Local energies of the spin-(1, ½, ½) compass trimerized chain with a field along z

Each cell n ∈ ℤ has spins aₙ, bₙ and cₙ of lengths 1, ½ and ½ (ħ = 1), and

H = Σₙ [aˣₙbˣₙ + bˣₙcˣₙ + 1.5 cᶻₙaᶻₙ₊₁ − 1.5 (aᶻₙ + bᶻₙ + cᶻₙ)].

Bound the ground-state energy per cell, e, by Barta's inequality with Jastrow functions.

Bounds are rounded outwards (lower ones down, upper ones and ⟨H⟩ up), but a fraction's decimal after ≈ is rounded to the nearest. Gaps come from the printed bounds.

Turning every bₙ by π about z leaves no positive off-diagonal element. The ground state is then nonnegative, so for any ψ > 0, e is an average of the local energy Hψ/ψ per cell over configurations, and at least its minimum. For spins of length s and z component m, put ψ = φ Π √binomial(2s, s + m). A step from m to m ± 1 then contributes s ∓ m in place of a square root. A pattern lists the sites in the order a₁, b₁, c₁, a₂, … and repeats. In patterns, +, 0 and − are m = 1, 0 and −1.

For φ = 1 the local energy is −3 on +↑↑, −1.5 on +↓↑, −2.25 on 0↑↑ and −0.75 on 0↑↓, and a search of all patterns finds nothing lower than −3.

For φ = Πₙ u^(aᶻₙ) v^(bᶻₙ) w^((aᶻₙ)²), lowering aᶻₙ and lowering bᶻₙ multiplies φ by u⁻¹ v⁻¹ w^(−2aᶻₙ + 1); lowering aᶻₙ and raising bᶻₙ, by u⁻¹ v w^(−2aᶻₙ + 1); lowering bᶻₙ and lowering cᶻₙ, by v⁻¹; lowering bᶻₙ and raising cᶻₙ, by v⁻¹ (with the values before the move).

pattern | local energy | at u = 2, v = 2, w = 3/2
+↑↑ | −2.25 − 0.5u⁻¹v⁻¹w⁻¹ − 0.25v⁻¹ | −2.4583
+↓↑ | −0.75 − 0.5u⁻¹vw⁻¹ − 0.25v | −1.5833
0↑↑ | −1.5 − 0.25(u⁻¹v⁻¹w + v⁻¹ + uv⁻¹w) | −2.0938
0↑↓ | −0.25(u⁻¹v⁻¹w + v⁻¹ + uv⁻¹w) | −0.5938
0↓↑ | −0.25(u⁻¹vw + v + uvw) | −2.3750
−↓↑ | 0.75 − 0.25v − 0.5uvw⁻¹ | −1.0833

Each piece of the local energy depends on at most two consecutive spins, so a configuration is a path through overlapping words, and the lowest is a cycle. The table shows a few, including the lowest from a search of them all, the pattern +↑↑, so e ≥ −59/24 ≈ −2.4583.

A matrix-product state of bond dimension 16 gives e ≤ −2.354612. Each row below optimizes one factor for every product of z components of its type. Distances count places in the order above. The factors printed above were simplified, so a row of the same type can do better. A gap is the distance to −2.354612 as a fraction of |e| ≈ 2.354612.

products | factors | e ≥ | gap | some lowest patterns | ⟨H⟩ in ψ | time
one site | 4 | −2.433 | 3.3% | +↑↑, +↑↓, 0↓↑ | −1.913 | 0.02 s
pairs, distance ≤ 1 | 7 | −2.3628 | 0.35% | +↑↑, +↑↑+↑↓, +↑↑+↓↓ | −2.258 | 0.05 s
pairs, distance ≤ 2 | 10 | −2.3622 | 0.32% | +↑↑, +↓↓, +↑↑+↑↓ | −2.265 | 0.08 s
pairs, distance ≤ 3 | 13 | −2.3621 | 0.32% | +↑↑, +↓↓, +↑↑+↑↓ | −2.266 | 0.2 s
pairs, distance ≤ 4 | 16 | −2.3621 | 0.32% | +↑↑, +↓↓, +↑↑+↑↓ | −2.266 | 0.4 s
pairs, distance ≤ 5 | 19 | −2.3621 | 0.32% | +↑↑, +↓↓, +↑↑+↑↓ | not computed | 2 s
degree ≤ 4, distance ≤ 1 | 9 | −2.35500 | 0.016% | +↑↑, +↑↑+↓↓, +↑↑0↑↓ | −2.337 | 0.08 s
degree ≤ 4, distance ≤ 2 | 20 | −2.35475 | 0.0059% | +↑↑, +↓↓, 0↓↑ | −2.314 | 0.6 s

So local energies and that state give −2.35475 ≤ e ≤ −2.354612. The lower bound comes from the optimized factors of the row “degree ≤ 4, distance ≤ 2”, by a separate certificate that is not printed. For comparison, locally translation-invariant density matrices on seven spins give e ≥ −2.354618 (0.8 s). Altogether, with those density matrices, −2.354618 ≤ e ≤ −2.354612.